Combining N-representability conditions on a budget: 8 electrons in 6 orbitals of the guanidinium ion with its C–N4 bond stretched to 1.75 Å

The guanidinium ion (CH₆N₃⁺, SMILES NC(N)=[NH2+], with its heavy atoms numbered from the left), with its C–N4 bond stretched from 1.33 to 1.75 Å. Bond lengths in Å: N1–C, C–N3 1.33. We keep 8 electrons in 6 delocalized RHF/cc-pVDZ orbitals, named by their main parts, and freeze the other 24. Filled in the mean field: 1 = σ(C–N4), 2 = π(N1–C) + π(C–N3), 3 = π(N1–C) − π(C–N3), 4 = p(N4). Empty: 5 = π*(N1–C–N3), 6 = σ*(C–N4).

H = Σ h_pq E_pq + ½ Σ (pq|rs)(E_pq E_rs − δ_qr E_ps), where E_pq = a_p†a_q + b_p†b_q, and a and b annihilate up and down electrons. Our bounds are for this finite model, defined by these rounded integrals, with h_pq = h_qp, (pq|rs) = (qp|rs) = (rs|pq) and all others zero. All energies are in millihartree.
h11 = −3572, h22 = −2946, h33 = −2657, h44 = −2956, h55 = −2769, h66 = −3062, h16 = 13, h24 = −75, h25 = 228, h45 = −52
(11|11) = 627, (11|22) = 323, (11|33) = 261, (11|44) = 467, (11|55) = 409, (11|66) = 606, (22|22) = 408, (22|33) = 403, (22|44) = 242, (22|55) = 427, (22|66) = 337, (33|33) = 442, (33|44) = 208, (33|55) = 382, (33|66) = 273, (44|44) = 591, (44|55) = 279, (44|66) = 487, (55|55) = 510, (55|66) = 429, (66|66) = 631
(12|12) = 11, (13|13) = 1, (14|14) = 29, (15|15) = 24, (16|16) = 177, (23|23) = 152, (24|24) = 27, (25|25) = 91, (26|26) = 8, (34|34) = 14, (35|35) = 76, (36|36) = 1, (45|45) = 25, (46|46) = 23, (56|56) = 27
(11|16) = −8, (11|24) = 49, (11|25) = −81, (11|45) = 29, (22|16) = 69, (22|24) = −34, (22|25) = −14, (22|45) = −29, (33|16) = 52, (33|24) = −50, (33|25) = 46, (33|45) = −41, (44|16) = −131, (44|24) = 76, (44|25) = −17, (44|45) = 78, (55|16) = 106, (55|24) = −19, (55|25) = −77, (55|45) = −23, (66|16) = −18, (66|24) = 47, (66|25) = −82, (66|45) = 37
(12|14) = 12, (12|15) = −14, (12|26) = 7, (12|46) = −5, (12|56) = −16, (14|15) = −6, (14|46) = −22, (14|56) = −13, (15|26) = −13, (15|46) = −4, (15|56) = 23, (16|24) = −33, (16|25) = −46, (16|45) = −43, (23|34) = −46, (23|35) = 101, (24|25) = −16, (24|45) = 23, (25|45) = −7, (26|46) = 5, (26|56) = −12, (34|35) = −32, (46|56) = 4

What is the best lower bound on the energy E of the lowest singlet that we can find, if the conditions that we add to P, Q and G may cost 1000 in all? The variational 2-RDM (two-electron reduced density matrix) lower bound, or bootstrap, is a semidefinite program. Its unknowns are the one- and two-body moments (expectation values), and it minimizes ⟨H⟩ under conditions that the true state meets. The moments that it finds, the minimizer, need not be those of any state. They can be taken real, and averaged over spin rotations and the changes of orbitals' signs that leave H unchanged. We start with the sum rules ⟨N⟩ = 8, ⟨E_pq N⟩ = 8⟨E_pq⟩ and ⟨S²⟩ = 0, and with ⟨O†O⟩ ≥ 0 for every O that removes two electrons (the P condition), adds two (Q) or moves one (G).

For orbital 1, say, α1 = a1†a1, β1 = b1†b1, α1′ = 1 − α1, n1 = E11, m1 = 2 − n1, S1 is its spin, and z1 and s1 project on zero and single occupation. A configuration lists the number of electrons in each orbital. The upper bound comes from a trial state, here the lowest singlet eigenvector, at −15094.996. Its main configurations, with their weights rounded down, are 222200 95.7%, 022202 1.6%, 202220 0.57%, 122111 0.56%, 220220 0.55%, 112211 0.34%. Numbers are computed in floating point unless they are called proved. Proved bounds are rounded outwards. Unproved energies and gains can be off by 1 in their last digit, as we round them so that they add up. Working uses the printed numbers, an expectation value given without working uses the unrounded moments, and a 0 may be a small number rounded.

P, Q and G give −15096.946, which leaves a gap of 1.950. We show a few of the moments, rounded, in units of 10⁻⁵. We mostly pick ones that differ a lot from the trial state's, or that a test below depends on.
moment | meaning | trial state | minimizer
m1m2 | holes in σ(C–N4) times holes in orbital 2 | 411 | 921
m1n5 | holes in σ(C–N4) times electrons in π*(N1–C–N3) | 1146 | 1776
m1n6 | holes in σ(C–N4) times electrons in σ*(C–N4) | 7843 | 8434
m2n5 | holes in orbital 2 times electrons in π*(N1–C–N3) | 2900 | 3346
n5n6 | electrons in π*(N1–C–N3) times electrons in σ*(C–N4) | 1064 | 1871
S1·S3 | spin correlation of σ(C–N4) and orbital 3 | 0 | 33
E61² | a pair from σ(C–N4) to σ*(C–N4) | −25735 | −26495
Against the trial state, the minimizer changes the terms of H that move no electrons by +3.04. Among the others, it saves most on moving a pair from σ(C–N4) to σ*(C–N4) (−1.35), then a pair from orbital 2 to π*(N1–C–N3) (−0.86), then two electrons from σ(C–N4) and p(N4) to π*(N1–C–N3) and σ*(C–N4) (−0.78).
With K = n5 + n6 electrons excited, ⟨K(K − 1)⟩/⟨K⟩ would be 1 for double excitations alone. It is 0.99 in the trial state and 1.16 in the minimizer, whose excitations come in larger bunches.

Erdahl's T1 condition is ⟨O†O + OO†⟩ ≥ 0 for any sum O of products of three annihilators. The three-body terms cancel. T2 is like T1, but for products of a creator followed by two annihilators. The negative eigenvalues of the whole T1 matrix, over spin orbitals, add up to −1793 in those units, with most weight on products of the orbitals 166 (20%), 256 (14%), 156 (13%) and 255 (10%). Those of T2 add up to −15334, led by 2†16 (6%), 1†25 (5%), 1†16 (5%) and 5†16 (4%).

To find the numbered tests, we scan thousands of simple inequalities at the minimizer, and pick a few that it breaks, favouring short ones with a large estimated gain.

(1) X = β2′ + α6 − α1′ takes integer values, so X(X − 1) ≥ 0.
⟨½X(X − 1)⟩ = ⟨α1′ − α1′β2′ − α1′α6 + β2′α6⟩ = 2324 − 288 − 2312 + 236 = −40, which is impossible. The trial state gives 34. Mixing in 40/74 ≈ 54% of the trial state would repair it, so alone it can close at most that much of the gap.

(2) The spin of σ(C–N4) can couple to orbital 3 only while that holds one electron, and S1·S3 is −¾ in a singlet and ¼ in a triplet. So S1·S3 ≤ ¼ s3.
⟨¼ s3 − S1·S3⟩ = ¼(4) − 33 = −32, which is impossible. The trial state gives 0.

(3) This tests the amplitude for moving two electrons from σ(C–N4) and π*(N1–C–N3) to orbital 2 and σ*(C–N4) with the T1 operators u = a1b5a6, v = a2a6b6 and w = a2a5b5, writing (u,v) for ⟨u†v + vu†⟩.
(u,u) = ⟨α1β5α6 + α1′β5′α6′⟩ = ⟨α1′ − α1′β5 − α1′α6 + β5α6⟩ = 2324 − 495 − 2312 + 537 = 54
(v,v) = ⟨α2α6β6 + α2′α6′β6′⟩ = ⟨α2′ − α2′α6 − α2′β6 + α6β6⟩ = 947 − 205 − 236 + 1951 = 2457
(w,w) = ⟨α2α5β5 + α2′α5′β5′⟩ = ⟨α2′ − α2′α5 − α2′β5 + α5β5⟩ = 947 − 933 − 740 + 1367 = 641
(u,v) = ⟨−a2†b6†b5a1⟩ = −488
(u,w) = ⟨−a1†a6†a5a2⟩ = −13
(v,w) = ⟨a6†b6†b5a5⟩ = 412
For O = 9u + 2v − w, (O,O) = 81(54) + 4(2457) + 641 + 36(−488) − 18(−13) − 4(412) = −4139, which is impossible. The trial state gives 3135.

(4) X = α2′ + β2′ + α3′ + β3′ + α4′ − α5 takes integer values, so X(X − 1) ≥ 0.
⟨½X(X − 1)⟩ = ⟨α5 + α2′β2′ + α2′α3′ + β2′α3′ + α2′β3′ + β2′β3′ + α2′α4′ + β2′α4′ − α2′α5 − β2′α5 + α3′β3′ + α3′α4′ + β3′α4′ − α3′α5 − β3′α5 − α4′α5⟩ = 2019 + 667 + 0 + 0 + 0 + 0 + 19 + 21 − 933 − 740 + 576 + 0 + 1 − 578 − 578 − 514 = −40, which is impossible. The trial state gives 34.

Braces limit O to some orbitals. Three sets in braces give the orbitals for each of O's three factors. Doublet or quartet limits O to that spin. We can ask that a few orbitals have a positive reduced density matrix, with only the electron numbers and spins that the other orbitals can complete. Its higher moments are new unknowns, shared with any other condition on those orbitals.
A condition's cost is its number of Lagrange multipliers: one for an equation or inequality, and r(r + 1)/2 for each spin block with r rows, which makes 2034 for P, Q and G. Its least eigenvalue is that of its matrix at the current minimizer, in the moments' units, with a row for each distinct product of operators. Its gain is the rise in the bound when we add it and solve again. A density matrix has a row for each allowed state. Higher moments are chosen to make the least eigenvalue as large as possible, even where kept conditions share them.
These are the candidates, each tried on its own. Some come from the tests. The others are of types drawn at random, with any orbitals picked from many choices for a large estimated gain, at this minimizer or at the one with another candidate added.
condition | cost | least eigenvalue | gain
(a) (1) alone | 1 | – | 0.027
(b) (2) alone | 1 | – | 0.011
(c) density matrix of {1,2,6} | 91 | −14 | 0.381
(d) density matrices of {1,2,6}, {1,3,6} and {1,4,6} | 273 | −14 | 0.456
(e) density matrices of {1,3,6}, {1,5,6} and {2,4,5} | 273 | −15 | 0.444
(f) quartet T2 on {1,2,4,6}†{1,5,6}{2,5,6} | 300 | −180 | 0.838
(g) T2 on {1,2,6} | 423 | −118 | 0.222
(h) T2 on {1,5}†{1,6}{2,4,5,6} | 570 | −125 | 0.231

Do the gains add? We try some pairs.
conditions | cost | sum of their gains | gain together
(a) and (b) | 2 | 0.038 | 0.032
(a) and (e) | 274 | 0.471 | 0.444
(a) and (h) | 571 | 0.258 | 0.240
(b) and (c) | 92 | 0.392 | 0.381
(b) and (f) | 301 | 0.849 | 0.853
(c) and (d) | 364 | 0.837 | 0.456
(c) and (g) | 514 | 0.603 | 0.381
(d) and (e) | 546 | 0.900 | 0.589
(d) and (f) | 573 | 1.294 | 0.930
(d) and (h) | 843 | 0.687 | 0.555
(e) and (f) | 573 | 1.282 | 1.028
(f) and (h) | 870 | 1.069 | 0.921
Of these pairs, (c) and (d) overlap most, by 0.381. (b) and (f) help each other most, by 0.004.

These are all the combinations that fit the budget and leave no room for another candidate.
conditions | cost | sum of their gains | gain together
(a), (b), (c), (d), (e) and (f) | 939 | 2.157 | 1.069
(a), (b), (c), (d) and (g) | 789 | 1.097 | 0.456
(a), (b), (c), (d) and (h) | 936 | 1.106 | 0.555
(a), (b), (c), (e) and (g) | 789 | 1.085 | 0.573
(a), (b), (c), (e) and (h) | 936 | 1.094 | 0.679
(a), (b), (c), (f) and (g) | 816 | 1.479 | 0.855
(a), (b), (c), (f) and (h) | 963 | 1.488 | 0.938
(a), (b), (d), (e) and (g) | 971 | 1.160 | 0.589
(a), (b), (d), (f) and (g) | 998 | 1.554 | 0.930
(a), (b), (e), (f) and (g) | 998 | 1.542 | 1.028
(a), (b), (g) and (h) | 995 | 0.491 | 0.397
We keep (a), (b), (c), (d), (e) and (f). Adding up the separate gains would have made the same choice.

The gap is now 0.881. What is still wrong with the minimizer?
moment | meaning | trial state | minimizer
m4 | holes in p(N4) | 1006 | 1209
n6 | electrons in σ*(C–N4) | 4519 | 4758
z3 | orbital 3 empty | 568 | 575
S2·S3 | spin correlation of orbital 2 and orbital 3 | 0 | 4
E61E54 | electrons from σ(C–N4) to σ*(C–N4) and from p(N4) to π*(N1–C–N3) | 14490 | 15348
Against the trial state, the minimizer changes the terms of H that move no electrons by +2.34. Among the others, it saves most on moving two electrons from σ(C–N4) and p(N4) to π*(N1–C–N3) and σ*(C–N4) (−0.73), then a pair from σ(C–N4) to σ*(C–N4) (−0.73), then an electron from σ(C–N4) to σ*(C–N4) (−0.59).

The negative eigenvalues of T1 add up to −381, led by 116 (16%), 456 (14%), 256 (12%) and 255 (12%). Those of T2 add up to −4441, led by 5†16 (7%), 1†46 (6%), 1†25 (4%) and 1†45 (4%).

(5) The spin of orbital 2 can couple to orbital 3 only while that holds one electron. So S2·S3 ≤ ¼ s3.
⟨¼ s3 − S2·S3⟩ = ¼(0) − 4 = −4, which is impossible. The trial state gives 0.

T2′ extends T2 by letting each of its two squares add its own single annihilators, on any of the same orbitals, to O.
Leaving out each addition in turn would lose 0.000, 0.000, 0.000, 0.039, 0.139 and 0.480. So the density matrix of {1,2,6}, for one, could now be dropped. For comparison, P, Q and G would leave 0.838 with all of T1 at a cost of 2695, or 0.042 with all of T2′ at a cost of 30201.

For the conditions that we kept, the Lagrange multipliers write H as a constant plus terms with nonnegative expectation values (a sum-of-squares certificate, too long to print). Rounding them and the trial state, checking in exact arithmetic and rounding the result outwards proves −15095.877 ≤ E ≤ −15094.996.
Evaluating the certificate in the trial state shows where the remaining gap is, rounded so as to add up: 0.019 in P, 0.093 in Q, 0.578 in G, 0.055 in the density matrices of {1,2,6}, {1,3,6} and {1,4,6}, 0.064 in the density matrices of {1,3,6}, {1,5,6} and {2,4,5} and 0.072 in quartet T2 on {1,2,4,6}†{1,5,6}{2,5,6}. The other conditions have under 0.001 each.